Raising a lower bound a few operators at a time: one C–C π bond and two lone pairs of the molecule C1=CSC1

The molecule C₃H₄S (SMILES C1=CSC1, with its heavy atoms numbered from the left). Bond lengths in Å: C1–C2 1.33. We keep 6 electrons in 4 atom-centred combinations of RHF/cc-pVDZ orbitals, and freeze the other 32. They are 1 = sp(S), 2 = p(C1), 3 = p(C2), 4 = p(S).

Let a_p and b_p remove an up and a down electron from orbital p, and E_pq = a_p†a_q + b_p†b_q. Then H = Σ h_pq E_pq + ½ Σ (pq|rs) (E_pq E_rs − δ_qr E_ps) is defined by these rounded integrals, with h_pq = h_qp and (pq|rs) = (qp|rs) = (rs|pq). Any others are set to zero. That can drop small repulsion integrals, apart from their mean field, which we add to h. With that and the rounding, this H is only a model of the active space. Energies are in millihartree.
h11 = −2498, h22 = −1479, h33 = −1706, h44 = −2130, h23 = −155, h24 = −5, h34 = −89
(11|11) = 575, (11|22) = 181, (11|33) = 233, (11|44) = 462, (22|22) = 605, (22|33) = 336, (22|44) = 207, (33|33) = 606, (33|44) = 265, (44|44) = 475
(14|14) = 87, (23|23) = 7, (34|34) = 3
(11|34) = −6, (22|23) = −11, (22|24) = 6, (33|23) = −12, (33|24) = 5, (33|34) = −3, (44|24) = 3, (44|34) = 2
(13|14) = −7

E₀ is the lowest energy of this finite-basis H for 6 electrons with total spin 0. ⟨H⟩ is linear in the moments γ_pq = ⟨E_pq⟩ and Γ(pq|rs) = ⟨E_pq E_rs⟩ − δ_qr γ_ps, the spin-free one- and two-electron reduced density matrices (RDMs). As H is real, we can take the state to be real, with γ_pq = γ_qp and Γ(pq|rs) = Γ(rs|pq) = Γ(qp|sr). Minimizing ⟨H⟩ over all values of the moments that meet a chosen set of necessary conditions is a semidefinite program, and gives a lower bound (the variational 2-RDM method, or bootstrap).

Our operators are the excitations E_pq, the triplet excitations M_pq = √6 b_p†a_q, the singlet pairs S_pq = b_q a_p + b_p a_q, the triplet pairs T_pq = √6 a_q a_p, the hole pairs S† and T†, and c_p = √2 a_p and c†. The square roots only clear fractions. Averaging a state over all directions of its spin leaves γ and Γ unchanged, so we always do so, for trial states too. Then γ and Γ determine the averages of our operators' products. Normal ordering gives
⟨E_pq†E_rs⟩ = δ_pr γ_qs + Γ(qp|rs)
⟨M_pq†M_rs⟩ = 3δ_pr γ_qs − Γ(qp|rs) − 2Γ(qs|rp)
⟨S_pq†S_rs⟩ = Γ(pr|qs) + Γ(ps|qr)
⟨T_pq†T_rs⟩ = Γ(pr|qs) − Γ(ps|qr)
For holes, add 2δ_pq w_rs + 2δ_rs w_pq − δ_ps w_rq − δ_rq w_ps to each Γ(pq|rs), where w = δ − γ.

The N-representability conditions that we impose are:
- Sum rules, two for the number of electrons and one for the total spin: R = Σ γ_pp − 6, R_pq = Σ_r Γ(pq|rr) − 5γ_pq and V_pq = Σ_r Γ(pr|rq) + γ_pq are zero.
- Box bounds: 0 ≤ γ_pp ≤ 2, 0 ≤ Γ(pp|qq) ≤ 4, and any other γ is within ±1 and Γ within ±2.
- ⟨A†A⟩ ≥ 0 for each single operator A above.
- The square O†O has ⟨O†O⟩ ≥ 0 for every real combination O of the operators in a chosen basis, so that their moment matrix ⟨A†B⟩ is positive semidefinite. It has a block for each type of operator, and the constant 1 counts as type E. Complete blocks give the P (S, T), Q (S†, T†) and G (E, M) conditions. With only two holes, Q alone would already be exact.

This H is small enough to diagonalize, so we do that first. To make a trial state, we take the main kets of the exact lowest state, and optimize and round their amplitudes. This trial state, which we don't normalize, gives an upper bound. In its kets, pq creates the singlet pair a_p†b_q† + a_q†b_p†, and pp creates a_p†b_p†.
ψ = 100|11 23 44⟩ + 69|11 22 44⟩ + 66|11 33 44⟩ − 25|11 24 33⟩ + 19|11 22 34⟩ + 3|11 22 33⟩
Its energy is U ≈ −7855.702, and its correlation energy, counted from the determinant of its most occupied natural orbitals, is 25. The orbitals hold 2.00, 1.04, 1.03 and 1.94 electrons, each rounded separately. By the gap we mean U minus the lower bound, and by a gain or loss a rise or fall of the lower bound. We also solve with complete blocks beforehand, and use that bound and E₀ to judge our progress and decide when to stop.

We start with the operators that come nearest to annihilating ψ, those whose ⟨A†A⟩ in ψ is under 0.1 times its average over all states with this number and spin:
Block E: E12, E13, E14
Block M: M11, M12, M13, M14, M42
Block S†: S11†, S12†, S13†, S14†, S44†
Block T: T23
Block c†: c1†
The bound is then −8243.

At each step we look for single operators or small groups that would rule out the current minimizer, and shortlist them, mainly by cheap estimates that use ψ. We try each candidate by solving again, and keep the one that raises the bound most per operator. Those that we show or work through are picked afterwards: the winner, and a sample that favours large gains and violations. Choices are made before rounding, and ties or very near ties are broken arbitrarily. Gains, losses and computed bounds follow from the rounded gaps, so a very small gain or loss shows as zero. Moments, matrix entries, weights and other diagnostics are each rounded from unrounded values, so they can disagree in the last digits, or show as zero when small. Numbers are computed in floating point unless they are called proved. Proved bounds are rounded outwards, and the windows between them come from the printed numbers, as do percentages. By the minimizer we mean the optimal moments, taken near their analytic centre if they aren't unique.

The dual solution is a certificate: it writes ⟨H⟩ as the bound plus nonnegative terms, such as weighted squares. A term's slack is its value in ψ, so the slacks add up to the gap and show where the bound, or ψ, falls short. In a tight certificate, an operator's square can therefore have a large weight only if the operator nearly annihilates ψ. A certificate's split into squares isn't unique, so squares that we quote in different places can come from different splits.

Step 1. The gap is 387. We try 22 candidates, and show 8.
Slack in each block or other part of the certificate, leaving out any that rounds to zero: box bounds 299, single operators 87, M 1.
(a) The minimizer has Γ(23|23) = −2 (0.29 in ψ; coefficient 7 in ⟨H⟩, counting every term with this moment), Γ(22|22) = 0 and Γ(33|33) = 0. For O = S22 + S33,
⟨O†O⟩ = 2Γ(22|22) + 2Γ(33|33) + 4Γ(23|23) = 0.00 + 0.00 − 8.00 = −8.00, against 2.6 in ψ.
Adding S22 and S33 would constrain Γ(23|23), whose box-bound term has slack 16. They gain 14.
(b) The minimizer has Γ(22|34) = 2 (0.34 in ψ; coefficient 0 in ⟨H⟩), Γ(23|42) = −1 (−0.41 in ψ; coefficient 0 in ⟨H⟩), Γ(22|33) = 1, Γ(22|44) = 2, Γ(23|32) = 1 and Γ(24|42) = −1. For O = T23 − 0.6 T24,
⟨O†O⟩ = [Γ(22|33) − Γ(23|32)] + 0.36[Γ(22|44) − Γ(24|42)] − 1.2[Γ(22|34) − Γ(23|42)] = 0.00 + 1.08 − 3.60 = −2.52, against 0.35 in ψ.
Adding T24 would constrain Γ(22|34), whose box-bound term has slack 7. It gains 157.
Gains from other candidates: E33, E34 and E43 → 26; M31 → 28; M41 → 28; M43 and M44 → 46; M44 → 10; S34† → 42.
We keep T24, which takes a triplet pair from p(C1) and p(S). To see why T23 and T24 go together, note that T23|11 24 33⟩ = −T24|11 23 44⟩. These kets have amplitudes −25 and 100 in ψ, so they cancel in T23 − 0.25 T24. Its square averages to 0.0012 in ψ, against 0.19 for T23 alone. The new certificate has T24 in the square of T23 − 0.29 T24, with weight 109.

Step 2. The gap is 230.4. We try 22 candidates, and show 10.
Slack by part: box bounds 153, single operators 77.
Terms with most slack, taking at most one from each block: the square of S22† with weight 70 has 39; the square of S33† with weight 56 has 34; 14(2 − Γ(13|14)) has 28.
(a) The minimizer has Γ(34|44) = −2 (0.25 in ψ; coefficient 4 in ⟨H⟩), γ33 = 1.08, γ34 = 0.27, γ44 = 1.92, Γ(33|44) = 2, Γ(34|43) = −1 and Γ(44|44) = 1.85. For O = S34† + S44†,
⟨O†O⟩ = [2 − γ33 − γ44 + Γ(33|44) + Γ(34|43)] + [4 − 4γ44 + 2Γ(44|44)] + 2[2Γ(34|44) − 2γ34] = 0.00 + 0.02 − 9.08 = −9.06, against 0.03 in ψ.
Adding S34† would constrain Γ(13|14) and Γ(34|44), whose box-bound terms have slack 28 + 9 = 37. It gains 38.6.
(b) The minimizer has Γ(13|14) = 2 (0.00 in ψ; coefficient −14 in ⟨H⟩), γ11 = 2, Γ(11|33) = 2.15, Γ(11|44) = 3.85, Γ(13|31) = −1.08 and Γ(14|41) = −1.92. For O = M13 + M41,
⟨O†O⟩ = [3γ33 − 2Γ(11|33) − Γ(13|31)] + [3γ11 − 2Γ(11|44) − Γ(14|41)] − 6Γ(13|14) = 0.02 + 0.22 − 12.00 = −11.76, against 0.2 in ψ.
Adding M41 would constrain Γ(13|14), whose box-bound term has slack 28. It gains 28.0.
(c) For O = E13 − E41,
⟨O†O⟩ = [γ33 + Γ(13|31)] + [γ11 + Γ(14|41)] − 2Γ(13|14) = 0.00 + 0.08 − 4.00 = −3.92, against 0.06 in ψ.
Adding E41 would constrain Γ(13|14), whose box-bound term has slack 28. It gains 28.0.
Gains from other candidates: E31 → 27.7; M22, M43 and M44 → 53.1; M43 and M44 → 41.8; M44 → 10.0; S22 and S33 → 13.9; S33† → 6.0; T34 → 15.2.
We keep S34†, which puts a singlet pair into p(C2) and p(S).

Step 3. The gap is 191.8. We try 22 candidates, and show 12.
(a) The minimizer has Γ(24|44) = 1 (−0.23 in ψ; coefficient 6 in ⟨H⟩), γ24 = −1 (−0.23 in ψ; coefficient −10 in ⟨H⟩), γ22 = 1, γ44 = 1.93, Γ(22|44) = 1.93, Γ(24|42) = −0.86 and Γ(44|44) = 1.86. For O = S24† − S44†,
⟨O†O⟩ = [2 − γ22 − γ44 + Γ(22|44) + Γ(24|42)] + [4 − 4γ44 + 2Γ(44|44)] − 2[2Γ(24|44) − 2γ24] = 0.14 + 0.00 − 8.00 = −7.86, against 0.06 in ψ.
Adding S24† would constrain γ23, Γ(24|43) and γ24, whose box-bound terms have slack 27 + 24 + 3 = 54. It gains 31.8.
(b) For O = M42 + M44,
⟨O†O⟩ = [3γ22 − 2Γ(22|44) − Γ(24|42)] + [3γ44 − 3Γ(44|44)] + 2[3γ24 − 3Γ(24|44)] = 0.00 + 0.21 − 12.00 = −11.79, against 0.2 in ψ.
Adding M44 would constrain γ24, whose box-bound term has slack 3. It gains 10.0.
Gains from other candidates: E22, E24 and E34 → 47.1; E34 and E43 → 5.2; M22 → 11.8; M22, M32 and M44 → 44.4; M23 and M32 → 22.8; M43 → 21.8; S22 and S33 → 13.9; S33 and S34 → 8.8; S33† → 14.9; c2† and c4† → 10.4.
We keep S24†, which puts a singlet pair into p(C1) and p(S). The operator S24† + S34† puts an electron into the bonding combination of p(C1) and p(C2), φ2 + φ3 (where φ_p is orbital p), which already holds 1.93 electrons. So its square averages to only 0.0046 in ψ, against 0.080 for S24† alone. The new certificate has S24† in the square of S34† − 0.27 S44† + 0.24 S24†, with weight 23.

Step 4. The gap is 160.0. We try 22 candidates, and show 10.
Terms with most slack: the square of S22† with weight 69 has 39; the square of S33† with weight 62 has 38.
(a) The minimizer has Γ(22|34) = −1.22 (0.34 in ψ; coefficient 0 in ⟨H⟩), Γ(23|42) = −2 (−0.41 in ψ; coefficient 0 in ⟨H⟩), γ22 = 1.00, Γ(22|33) = 1.07, Γ(22|44) = 1.93, Γ(23|32) = 0.86 and Γ(24|42) = −0.86. For O = M32 − M42,
⟨O†O⟩ = [3γ22 − 2Γ(22|33) − Γ(23|32)] + [3γ22 − 2Γ(22|44) − Γ(24|42)] + 2[2Γ(22|34) + Γ(23|42)] = 0.00 + 0.00 − 8.88 = −8.88, against 1.6 in ψ.
Adding M32 would constrain Γ(23|42), whose box-bound term has slack 10. It gains 8.8.
(b) The minimizer has Γ(23|23) = −2 (0.29 in ψ; coefficient 7 in ⟨H⟩), γ23 = 1, γ33 = 1.07, Γ(23|33) = 2 and Γ(33|33) = 0.14. For O = M23 − 0.7 M32 + 0.4 M33,
⟨O†O⟩ = [3γ33 − 2Γ(22|33) − Γ(23|32)] + 0.49[3γ22 − 2Γ(22|33) − Γ(23|32)] + 0.16[3γ33 − 3Γ(33|33)] + 4.2Γ(23|23) − 2.4Γ(23|33) − 0.56[3γ23 − 3Γ(23|33)] = 0.21 + 0.00 + 0.45 − 8.40 − 4.80 + 1.68 = −10.86, against 1.2 in ψ.
Adding M23, M32 and M33 would constrain γ23, Γ(23|23), Γ(23|42), Γ(23|34) and Γ(23|33), whose box-bound terms have slack 34 + 16 + 10 + 3 + 3 = 66. They gain 105.7, and separately they gain 0.0, 8.8 and 1.9.
Gains from other candidates: E22, E34 and E43 → 11.4; M22 → 1.9; M23 and M33 → 5.4; S22 and S33 → 13.8; S22† and S23† → 28.6; S23† → 10.8; S33† → 14.9; T34 → 15.1.
We keep M23, M32 and M33. The operator M33 + M23 puts an electron into the bonding combination of p(C2) and p(C1), φ3 + φ2, which already holds 1.93 electrons. So its square averages to only 0.23 in ψ, against 2.0 for M33 alone. The new certificate has M33 in the square of M33 + 0.82 M23 − 0.82 M32 − 0.19 M11 + …, with weight 52, and its cross terms with M33 supply −256 of the coefficient −310 of γ23 in ⟨H⟩.

In tables, O combines the new operators, and perhaps some already in the basis, so that its square has a negative average at the minimizer.

Step 5. The gap is 54.3. We try 22 candidates, and show 10.
Terms with most slack: the square of T23 − 0.53 T24 with weight 59 has 13; 12(1 + γ24) has 9; the square of M32 + 0.75 M23 + 0.32 M11 − 0.26 M33 + … with weight 42 has 8.
The off-diagonal moments that lower the minimizer's energy most, relative to ψ, are γ34 = 0.49 (0.25 in ψ; coefficient −178 in ⟨H⟩), γ23 = 1 (0.90 in ψ; coefficient −310 in ⟨H⟩) and Γ(24|33) = −2 (−0.34 in ψ; coefficient 10 in ⟨H⟩).
The minimizer has Γ(24|33) = −2 (−0.34 in ψ; coefficient 10 in ⟨H⟩), Γ(23|34) = 1 (0.36 in ψ; coefficient 0 in ⟨H⟩), Γ(22|33) = 1.09, Γ(23|32) = 0.30, Γ(33|44) = 1.88 and Γ(34|43) = −0.55. For O = T23 − 0.8 T34,
⟨O†O⟩ = [Γ(22|33) − Γ(23|32)] + 0.64[Γ(33|44) − Γ(34|43)] − 1.6[Γ(23|34) − Γ(24|33)] = 0.79 + 1.56 − 4.80 = −2.45, against 0.92 in ψ.
Adding T34 would constrain Γ(24|33), whose box-bound term has slack 3. It gains 18.9.
Other candidates:
add | O | ⟨O†O⟩ | in ψ | gain
E34, E43 | E43 + 0.8 E34 | −1.9 | 0.75 | 3.6
M34, M43 | M43 − 0.8 M34 | −8.3 | 2.0 | 49.8
M22 | M32 + 0.8 M22 | −0.59 | 0.024 | 24.9
M44 | M32 − 0.8 M33 − 0.7 M44 | −0.57 | 0.024 | 24.9
S33, S34, S44 | S33 + 0.8 S44 − 0.4 S34 | −5.2 | 2.7 | 5.9
S22† | S24† − 0.9 S22† | −3.2 | 0.15 | 8.9
S23† | S24† + 0.6 S23† | −0.78 | 0.16 | 17.3
S33† | S33† + S44† | −7.8 | 0.67 | 6.0
c2†, c4† | c4† − 0.8 c2† | −0.82 | 0.31 | 7.6
We keep M34 and M43.

If a square averages to −v at the minimizer, forcing it up to zero should raise the bound by about kv²/2, where k is its stiffness. A new operator often gains more than that, since it allows other squares too. One extra solve gives the stiffness of every square: 1/k = gᵀ(∇²Φ)⁻¹g, where g is the gradient of that average with respect to the independent moments, and Φ = −μ Σ log det is the interior-point solver's barrier, summed over the blocks and scalar inequalities, at the central path's point with μ = gap/200. These estimates can be a poor guide, so we leave them out at steps where box bounds account for much of the gap.

Step 6. The gap is 4.47. We try 13 candidates, and show 6.
Terms with most slack: the square of M23 + 0.64 M11 + 0.61 M33 − 0.29 M43 + … with weight 77 has 1.9; the square of S44† − 0.22 S34† + 0.15 S11† + … with weight 131 has 0.8.
The minimizer has Γ(24|34) = −0.14 (−0.02 in ψ; coefficient 0 in ⟨H⟩) and Γ(44|44) = 1.80 (1.87 in ψ). For A = S44†, B = S24† and C = S23†,
⟨A†A⟩ = 4 − 4γ44 + 2Γ(44|44) = 0.00
⟨A†B⟩ = −2γ24 + 2Γ(24|44) = −0.01, ⟨B†B⟩ = 2 − γ22 − γ44 + Γ(22|44) + Γ(24|42) = 0.12
⟨A†C⟩ = 2Γ(24|34) = −0.27, ⟨B†C⟩ = −γ34 + Γ(22|34) + Γ(23|42) = −0.43, ⟨C†C⟩ = 2 − γ22 − γ33 + Γ(22|33) + Γ(23|32) = 1.27
So O = A + 0.8B + 0.4C has ⟨O†O⟩ = −0.23, against 0.037 in ψ.
Adding S23† would give the enlarged matrix the lowest eigenvalue −0.14, whose eigenvector's square has stiffness 180, which suggests a gain of 1.8. It gains 2.03.
Other candidates:
add | lowest eigenvector of the enlarged matrix | eigenvalue −v | eigenvector's square in ψ | k | kv²/2 | gain
M22 | 0.6 M22 + 0.5 M42 − 0.3 M43 − 0.3 M23 + … | −0.15 | 0.044 | 120 | 1.4 | 2.24
M24 | 0.5 M42 − 0.5 M24 − 0.4 M34 + 0.4 M43 + … | −0.29 | 0.077 | 0.0055 | <0.01 | 4.31
M44 | 0.7 M44 − 0.6 M42 + 0.3 M34 + 0.2 M43 + … | −0.18 | 0.047 | 99 | 1.6 | 2.24
S23, S33, S34 | 0.8 S33 − 0.5 S23 − 0.3 S34 | −0.024 | 0.0092 | 9400 | 2.7 | 2.16
T34 | 0.8 T23 − 0.5 T24 + 0.3 T34 | −0.039 | 0.042 | 590 | 0.45 | 1.08
We keep M24, which moves an electron from p(S) to p(C1) and flips its spin. The operator M24 + M34 puts an electron into the bonding combination of p(C1) and p(C2), φ2 + φ3, which already holds 1.93 electrons. So its square averages to only 0.41 in ψ, against 2.8 for M24 alone. The new certificate has M24 in the square of M23 + 0.66 M33 + 0.34 M11 − 0.22 M24 − 0.14 M34 + …, with weight 80, and its cross terms with M24 supply −104 of the coefficient −178 of γ34 in ⟨H⟩.

With 9 operators added, the bound is −7855.863 and the gap is 0.161. We stop here, because little is left to gain in this way.

To judge what completing one block would gain, we can add up kv²/2 over the negative eigenvectors that it would have at the last minimizer:
block | lowest eigenvalue | Σ kv²/2 | gain
E | −0.0020 | 0.14 | 0.137
M | −0.0062 | 0.12 | 0.139
S | −0.00078 | 0.002 | 0.012
S† | −0.013 | <0.001 | 0.139
T | 0.0003 | 0 | 0.000
T† | 0 | 0 | 0.000
Completing every block, which gives all of P, Q and G, would leave a gap of 0.022. Adding the T1 and T2 conditions as well, ⟨O†O + OO†⟩ ≥ 0 for every cubic O, would leave 0.022.

To see which of the first 5 choices still matter, we take each out of the final basis in turn:
operators | gain when added | loss if removed now
T24 | 157 | 0.000
S34† | 38.6 | 28.13
S24† | 31.8 | 11.24
M23, M32, M33 | 105.7 | 145.1
M34, M43 | 49.8 | 39.7

For a proof in whole numbers, we take the conditions that we chose, and leave out operators or split blocks wherever that loses little. We then search for whole numbers near their sum-of-squares certificate for 400⟨H⟩, by lattice reduction and simulated annealing, having found nothing good enough for 20⟨H⟩, 40⟨H⟩ or 100⟨H⟩. Each Gram matrix Z below is given by its lower triangle. It is positive semidefinite, since in Gaussian elimination every pivot is positive, and so Σ Z_AB ⟨A†B⟩ ≥ 0.

M43: 40169
M32: 4595 33041
M23: −1066 −467 32079
M33: 5726 −21161 21294 30120
M11: −455 6979 −6838 −12063 25574
M42: −1114 5015 107 −296 −13378 17548
M34: −200 6104 −4595 −7252 2781 384 1817
M24: −384 −107 −6941 −4609 1436 0 973 1512
Pivots: 40169, 32515, 32047, 623, 10071, 0.29, 0.10, 0.009

S11†: 209695
S44†: 8700 39611
S34†: −1400 3289 2910
S24†: 0 −600 1989 1601
Pivots: 209695, 39250, 2615, 0.27

S14†: 215745
S12†: −19113 89534
S13†: 3778 2412 18465
Pivots: 215745, 87841, 18313

Single squares, with |O|² = O†O: 63767|T23†|²
Sum rules: −182541 R − 83699 R11 + 66565 R22 − 4542 R23 + 14342 R24 + 134308 R33 − 7704 R34 + 52754 R44 − 143969 V11 + 54435 V22 − 4260 V23 − 9542 V24 + 77252 V33 − 3852 V34 − 36976 V44
Subtract the averages of all these from 400⟨H⟩. For example, these coefficients of 400⟨H⟩ split as follows:
γ23: −124000 = −133650 (M) − 8802 (S†) + 18450 (sum rules) + 2 (remainder)
γ34: −71200 = −85158 (M) − 20712 (S†) + 34668 (sum rules) + 2 (remainder)
Γ(11|34): −4800 = −4652 (M) + 7556 (S†) − 7704 (sum rules)
Γ(14|41): 34800 = 215745 (S†) − 180945 (sum rules)
Γ(22|23): −8800 = −8802 (sum rules) + 2 (remainder)
Γ(23|32): 2800 = −65120 (M) − 63767 (single squares) + 131687 (sum rules)
Γ(23|33): −9600 = −798 (M) − 8802 (sum rules)
The remainder is −3131582 − 5383γ11 + 2γ23 + 2γ24 + γ33 + 2γ34 + 2Γ(22|23) − 2Γ(23|23) − 2Γ(23|34), which by the box bounds is at least −3142366.
So E₀ ≥ −3142366/400. The computed bound was −7855.863, so this shorter proof gives up 0.052.

With the trial state, we have proved −7855.915 ≤ E₀ ≤ −7855.702, a window of 0.213, or 0.85% of ψ's correlation energy. Our earlier diagonalization gave E₀ ≈ −7855.724, so the lower bound is off by 0.191 and the upper by 0.022.